The ground-state spin of spins 1 on a polyhedron of 8 triangles and 6 quadrilaterals

All 12 sites have spin s = 1. H = Σ J Sᵢ·Sⱼ over 24 bonds:
J = 2 on 1–2, 1–11, 2–3, 3–8, 4–5, 4–6, 5–6, 7–8, 7–11, 9–10, 9–12, 10–12
J = −1 on 1–4, 1–5, 2–9, 2–10, 3–4, 3–6, 5–7, 6–7, 8–9, 8–12, 10–11, 11–12
Without diagonalizing, which total spin from 0 to 12 has the least energy E(S)? M is the total Sᶻ.

Bounds are rounded outwards (lower ones down, upper ones up). Differences and the percentage come from the printed bounds.

Lieb–Mattis fails on the loop 1–4–5–1, with its 1 antiferromagnetic bond. A best collinear state turns 2, 4, 8, 9, 10, 11 down and frustrates 1–4, 3–4, 5–6, 8–12, 9–10, 11–12, for an energy −36 + 2×8 = −20 and |M| = 0.

S(A) sums the spins on the sites A, and a ⊗ b → c gives the sizes of two spins and of their sum. In a coupled state Sᵢ acts as gᵢS(A) (projection theorem), with g = 1 at first. Joining A to B adds the energy K times the product S(A)·S(B), where K = Σ J gᵢgⱼ over the bonds between them:
  Align S(1,7) to 2: g = 1/2.
  Align S(2,8) to 2: g = 1/2.
  S₉ with S₁₀, 1 ⊗ 1 → 1: product (2 − 2 − 2)/2 = −1, K = 2, energy −2; g scales by 1/2 and 1/2.
  S₄ with S₅, 1 ⊗ 1 → 1: product (2 − 2 − 2)/2 = −1, K = 2, energy −2; g scales by 1/2 and 1/2.
  S(9,10) with S₁₂, 1 ⊗ 1 → 0: product (0 − 2 − 2)/2 = −2, K = 2×2×(1/2) = 2, energy −4.
  S(4,5) with S₆, 1 ⊗ 1 → 0: product (0 − 2 − 2)/2 = −2, K = 2×2×(1/2) = 2, energy −4.
  S(2,8) with S₃, 2 ⊗ 1 → 1: product (2 − 6 − 2)/2 = −3, K = 2×2×(1/2) = 2, energy −6; g scales by (6 − 3)/2 = 3/2 and −1/2.
  S(1,7) with S₁₁, 2 ⊗ 1 → 1: product (2 − 6 − 2)/2 = −3, K = 2×2×(1/2) = 2, energy −6; g scales by (6 − 3)/2 = 3/2 and −1/2.
  S(1,7,11) with S(2,3,8), 1 ⊗ 1 → 0: product (0 − 2 − 2)/2 = −2, K = 2×2×(3/4)×(3/4) = 2.25, energy −4.5.
So min E ≤ −2×2 − 2×4 − 2×6 − 4.5 = −28.5, with S = 0. A matrix-product state certifies E(0) ≤ −30.005. Any sector with a lower bound above that is out.

Split H − 4M into solvable pieces and their symmetry images, whose minima add up to a lower bound. M′ is a piece's own M:
  2 S₁·S₂ − 2M′ is least at 1 ⊗ 1 → 0: 2×(−2) − 2×0 = −4; likewise S₁·S₁₁, S₂·S₃, S₃·S₈, S₇·S₈ and S₇·S₁₁
  −S₁·S₄ is least at 1 ⊗ 1 → 2: −1 [12 images]
  S(4,5,6)² − 4M′ is least at spin 1: 2 − 4×1 = −2; likewise S(9,10,12)²
The pieces' fields total 2×2 = 4 on 1, 2, 3, 7, 8, 11; 4 on 4, 5, 6, 9, 10, 12. Subtract the squares' s(s+1) terms, 12. The sum is −6×4 − 12×1 − 2×2 − 12 = −52, so at M = S, E(S) ≥ −52 + 4S. That reaches −30.005 at S ≈ 5.50, and excludes S ≥ 6.

A moment bound minimizes ⟨H⟩ requiring only ⟨O†O⟩ ≥ 0 for spin polynomials O of a given degree (at degree 3, scalars and vectors on connected sites), and that S² acts as S(S+1) in the moments used. Optimality adds two facts about a sector's lowest state: ⟨[H, Sᵢ·Sⱼ×Sₖ]⟩ = 0, and ⟨[O, [H, O]]⟩ ≥ 0 for O = Σ c Sᵢ·Sⱼ. Certified bounds on E(S) (costs are for S = 0), with a dash where one wasn't run:
S | multiplets | degree 1 (10 moments, <0.1 s) ≥ | degree 2 (232, 0.2 s) ≥ | + optimality (232, 0.4 s) ≥ | + degree 3 (1674, 6 s) ≥ | trial ≤
0 | 4213 | −42.046 | −30.545 | −30.459 | −30.116 | −30.005
1 | 11,298 | −41.598 | −30.028 | −29.947 | −29.577 | −29.076
2 | 15,026 | −40.703 | −28.966 | – | – | –
3 | 14,938 | −39.360 | −27.334 | – | – | –
4 | 12,078 | −37.570 | −25.130 | – | – | –
5 | 8162 | −35.332 | −22.378 | – | – | –
The spins not listed are already excluded.

Degree 1 removes none; degree 2 removes S = 2 to 5; optimality removes S = 1. E(0) is enclosed to 0.111 (0.37% of 30.005). So the ground state has S = 0, as the collinear state suggests. The lowest level of another spin lies between −29.577 + 30.005 = 0.428 and −29.076 + 30.116 = 1.04 higher.

Uncertified, symmetrized ⟨Sᵢ·Sⱼ⟩ at S = 0 in the last relaxation (trial state in brackets), for one bond of each symmetry class: −1.38 (−1.38) on 1–2, 0.18 (0.14) on 1–4, −0.96 (−0.98) on 4–5.